The curvature of the energy in N for hard-core bosons on a graph of five sites and eight bonds

The bonds ⟨ij⟩ are 1–2, 1–3, 2–3, 2–4, 2–5, 3–4, 3–5, 4–5. N bosons, at most one to a site, have H = Σ [V nᵢnⱼ − t(bᵢ†bⱼ + bⱼ†bᵢ)]. With E(N) the lowest eigenvalue, is G = E(N + 1) + E(N − 1) − 2E(N) positive?
  (a) N = 2; t = 2; V = −1
  (b) N = 2; t = 2 on 1–2, 1–3, 2–3 and 3 elsewhere; V = −2 on 2–3, 4–5 and −1 elsewhere

Bounds are rounded outwards (lower ones down, upper ones up). Percentages come from the rounded numbers as printed.

(a) Take N = 1. No off-diagonal element is positive, so by Perron–Frobenius some ground state is nonnegative and has every symmetry. Up to the site permutations (2 3) and (4 5), the amplitudes (with their weights) are ψ₁ on 10000 (1), ψ₂ on 01000 (2), ψ₃ on 00010 (2). The weight w counts the configurations that share an amplitude. H is symmetric for the squared norm Σ wψ², and ⟨H⟩ = Σ wψ(Hψ)/Σ wψ². On the amplitudes, H acts as
  (Hψ)₁ = −4ψ₂
  (Hψ)₂ = −2ψ₁ − 2ψ₂ − 4ψ₃
  (Hψ)₃ = −4ψ₂ − 2ψ₃
For any positive ψ, the lowest level is a weighted average of the entry-by-entry ratios Hψ/ψ, as the overlap of ψ with that nonnegative ground state shows. So the least ratio is a lower bound (Barta), while ⟨H⟩ is an upper bound. ψ = (9, 15, 13) gives Hψ = (−60, −100, −86), with ratios of about −6.67, −6.67, −6.62. The least gives E(1) ≥ −20/3 ≥ −6.6667, and ⟨H⟩ = (−540 − 3000 − 2236)/(81 + 450 + 338) = −5776/869 ≤ −6.6467.

Take N = 2. The amplitudes (with their weights) are ψ₁ on 11000 (2), ψ₂ on 10010 (2), ψ₃ on 01100 (1), ψ₄ on 01010 (4), ψ₅ on 00011 (1). Now
  (Hψ)₁ = −3ψ₁ − 4ψ₂ − 2ψ₃
  (Hψ)₂ = −4ψ₁ − 2ψ₂ − 4ψ₄
  (Hψ)₃ = −4ψ₁ − ψ₃ − 8ψ₄
  (Hψ)₄ = −2ψ₂ − 2ψ₃ − 5ψ₄ − 2ψ₅
  (Hψ)₅ = −8ψ₄ − ψ₅
ψ = (19, 21, 30, 26, 22) gives Hψ = (−201, −222, −314, −276, −230), with ratios of about −10.58, −10.57, −10.47, −10.62, −10.45. The least gives E(2) ≥ −138/13 ≥ −10.6154, and ⟨H⟩ = (−7638 − 9324 − 9420 − 28704 − 5060)/(722 + 882 + 900 + 2704 + 484) ≤ −10.5667.

Take N = 3. The amplitudes (with their weights) are ψ₁ on 11100 (1), ψ₂ on 11010 (4), ψ₃ on 10011 (1), ψ₄ on 01110 (2), ψ₅ on 01011 (2). Now
  (Hψ)₁ = −3ψ₁ − 8ψ₂
  (Hψ)₂ = −2ψ₁ − 6ψ₂ − 2ψ₃ − 2ψ₄
  (Hψ)₃ = −8ψ₂ − ψ₃ − 4ψ₅
  (Hψ)₄ = −4ψ₂ − 5ψ₄ − 4ψ₅
  (Hψ)₅ = −2ψ₃ − 4ψ₄ − 5ψ₅
ψ = (31, 35, 37, 38, 32) gives Hψ = (−373, −422, −445, −458, −386), with ratios of about −12.03, −12.06, −12.03, −12.05, −12.06. The least gives E(3) ≥ −193/16 = −12.0625, and ⟨H⟩ = (−11563 − 59080 − 16465 − 34808 − 24704)/(961 + 4900 + 1369 + 2888 + 2048) ≤ −12.0516.

Hence G ≥ −12.0625 − 6.6667 − 2·(−10.5667) = 2.4042 and G ≤ −12.0516 − 6.6467 − 2·(−10.6154) = 2.5325, a range of 5.3% of the uncertified numerical value 2.436. So G > 0, and at any chemical potential μ strictly between −3.9 and −1.4958, E − μN is lower at N = 2 than at 1 or 3.

(b) Take N = 1. Up to the site permutations (2 3) and (4 5), the amplitudes (with their weights) are ψ₁ on 10000 (1), ψ₂ on 01000 (2), ψ₃ on 00010 (2). Now
  (Hψ)₁ = −4ψ₂
  (Hψ)₂ = −2ψ₁ − 2ψ₂ − 6ψ₃
  (Hψ)₃ = −6ψ₂ − 3ψ₃
ψ = (1, 2, 2) gives Hψ = (−8, −18, −18), with ratios −8, −9, −9. The least gives E(1) ≥ −9, and ⟨H⟩ = (−8 − 72 − 72)/(1 + 8 + 8) = −152/17 ≤ −8.9411.

Take N = 2. The amplitudes (with their weights) are ψ₁ on 11000 (2), ψ₂ on 10010 (2), ψ₃ on 01100 (1), ψ₄ on 01010 (4), ψ₅ on 00011 (1). Now
  (Hψ)₁ = −3ψ₁ − 6ψ₂ − 2ψ₃
  (Hψ)₂ = −6ψ₁ − 3ψ₂ − 4ψ₄
  (Hψ)₃ = −4ψ₁ − 2ψ₃ − 12ψ₄
  (Hψ)₄ = −2ψ₂ − 3ψ₃ − 6ψ₄ − 3ψ₅
  (Hψ)₅ = −12ψ₄ − 2ψ₅
ψ = (6, 7, 12, 10, 10) gives Hψ = (−84, −97, −168, −140, −140), with ratios of about −14, −13.86, −14, −14, −14. The least gives E(2) ≥ −14, and ⟨H⟩ = (−1008 − 1358 − 2016 − 5600 − 1400)/(72 + 98 + 144 + 400 + 100) = −5691/407 ≤ −13.9828.

Take N = 3. The amplitudes (with their weights) are ψ₁ on 11100 (1), ψ₂ on 11010 (4), ψ₃ on 10011 (1), ψ₄ on 01110 (2), ψ₅ on 01011 (2). Now
  (Hψ)₁ = −4ψ₁ − 12ψ₂
  (Hψ)₂ = −3ψ₁ − 7ψ₂ − 3ψ₃ − 2ψ₄
  (Hψ)₃ = −12ψ₂ − 2ψ₃ − 4ψ₅
  (Hψ)₄ = −4ψ₂ − 7ψ₄ − 6ψ₅
  (Hψ)₅ = −2ψ₃ − 6ψ₄ − 6ψ₅
ψ = (35, 34, 39, 37, 31) gives Hψ = (−548, −534, −610, −581, −486), with ratios of about −15.66, −15.71, −15.64, −15.70, −15.68. The least gives E(3) ≥ −267/17 ≥ −15.7059, and ⟨H⟩ = (−19180 − 72624 − 23790 − 42994 − 30132)/(1225 + 4624 + 1521 + 2738 + 1922) ≤ −15.6874.

Hence G ≥ −15.7059 − 9 − 2·(−13.9828) = 3.2597 and G ≤ −15.6874 − 8.9411 − 2·(−14) = 3.3715, a range of 3.4% of the numerical value 3.331. So G > 0, and at any chemical potential μ strictly between −4.9828 and −1.7231, E − μN is lower at N = 2 than at 1 or 3.